Weighted cluster bounds for the periodic Anderson model on the diamond lattice at n = 2

Spin-½ electrons move on an infinite three-dimensional lattice with sites A and B in each cell. Each site i also has a second orbital, labelled i′. Each cell's bonds, with the far end's cell offset in brackets, are A–B, B–A(1,0,0), B–A(0,1,0), B–A(0,0,1). Each site has four bonds.

  H = −Σ_bonds t T_ij + Σ_sites [U₂ d_i′ + ε′ n_i′ − v T_ii′],

with T_ij = Σ_σ (c†_iσ c_jσ + h.c.), n_i = n_i↑ + n_i↓ and d_i = n_i↑ n_i↓. Here t = 1, U₂ = 8, ε′ = −2 and v = 0.75. There are n = 2 electrons per site, or 4 per cell, and e is the ground-state energy per site. How well do clusters of 2 to 4 sites, and stars, bound e from below?

Bounds are rounded outwards (lower ones down, upper ones up), and levels are rounded down unless marked “about”. Unless stated otherwise, gaps and percentages come from the printed numbers.

Single bonds. Sharing each site's terms equally among its bonds writes H as a sum of two-site operators h.
  4 per cell: h = −T_12 − 0.1875(T_11′ + T_22′) + 2(d_1′ + d_2′) − 0.5(n_1′ + n_2′). With N = 0 to 8 electrons the lowest levels are 0, −1.0625, −2.1215, −2.6213, −3.0392, −2.1341, −1.0831, 0.4375 and 2.
A bond holds N = 4 on average, and that level lies on the levels' lower convex hull, so e ≥ 2 × [−3.0392] = −6.0784.

Stars. Give each site its own terms and half of each of its bonds. Its neighbours then enter through a single orbital 2, with hopping ½√(Σt²).
  Σt² = 4 × 1², so h = −T_12 − 0.75 T_11′ + 8 d_1′ − 2 n_1′, with lowest levels 0, −2.3014, −3.5320, −4.1433, −3.3334, −2.0949 and 4 for N = 0 to 6.
So e ≥ 2 × (−4.1433)/2 = −4.1433.

Upper bounds come from trial states. Uncorrelated sites, filled at random so as to minimize just the on-site terms, have energy about −2.6026. A Hartree–Fock state (local spins up to 0.48 per orbital, hardly any net spin) gives e ≤ −3.9194. Separate rods holding 5/8 of the bonds, in matrix-product states of bond dimension 50, give e ≤ −3.5491. A gap is the distance from a lower bound to −3.9194, relative to the energy −2.6026 + 3.9194 = 1.3168 gained over the uncorrelated sites.

Anderson's clusters. Averaging a ground state over the lattice's symmetries keeps its energy and gives equivalent terms equal means. All sites are equivalent. So if a cluster operator h has the same total coefficient, for each type of term, as one cell of H − μ Σ (n_i + n_i′), then 2e − 4μ = ⟨h⟩, which is at least the lowest level λ of h over all sectors of particle number and Sᶻ. Each bound has its own best μ, and a cluster's means refer to a mixture of the lowest states of h with the right density. The table gives the lower bound on e when each total is shared equally, and when the shares are optimized. Sites are named by position, so B100 is site B of cell (1,0,0).
row | sites | shape | bonds | largest sector | equal weights | optimized | gap | seconds
(a) | A000 B000 A001 | path | 2 | 400 | −5.0403 | −4.9524 | 78% | 0.5
(b) | A000 B000 A001 A010 | star | 3 | 4900 | −4.6031 | −4.4437 | 40% | 38
No row reaches the star bound.

Number the sites as listed, from 1. Row (a) has bonds 12 23. In its certificate, at μ = 0.07, h is the sum over rows of the coefficient times the average of the operators.
operators | equal share | mean at equal shares (uncertified) | optimized coefficient, rounded
T_ii′, total −1.5:
  T_11′, T_33′ | 2/3 | 0.68 | 0
  T_22′ | 1/3 | 0.21 | −1.5
d_i′, total 16:
  d_1′, d_3′ | 2/3 | 0.01 | 0
  d_2′ | 1/3 | 0.003 | 16
n_i′, total −4.14:
  n_1′, n_3′ | 2/3 | 0.94 | 0
  n_2′ | 1/3 | 0.99 | −4.14
n_i, total −0.14:
  n_1, n_3 | 2/3 | 1.06 | 0
  n_2 | 1/3 | 1.00 | −0.14
The terms that leave no choice add −4(T_12 + T_23)/2.
With 0, 1, 2, … electrons the lowest levels are about 0.00, −4.87, −8.27, −10.185, −10.185, −10.185, −10.185, −10.185, −10.185, −10.185, −7.80, −4.62, 7.44. The proved minimum gives e ≥ [−10.1848 + 0.07 × 4]/2 = −4.9524. Equal weights let ⟨T_11′⟩ exceed ⟨T_22′⟩ by 0.47, and the optimum brings both to about 0.34.

Reweighting (a) gains 0.0879, or 7.8% of its gap at equal weights. By the unrounded bounds of separate runs, reweighting only T_ii′ gives 70% of that gain, only n_i′ with n_i gives 19% and only d_i′ gives 5%. Reweighting all but T_ii′ gives 34%, all but n_i′ with n_i gives 77% and all but d_i′ gives 71%.

The gap 1.0330 of (a) splits among the terms of H by the difference of their uncertified means:
term | coefficient per site | mean in the bound | in the best trial state | part of the gap
T_ij | −2 | 1.3892 | 0.8737 | 1.031
Three smaller terms, not listed, make up 0.002.

Result: −4.1433 ≤ e ≤ −3.9194, a gap of 17%. The lower bound comes from the stars, as worked above.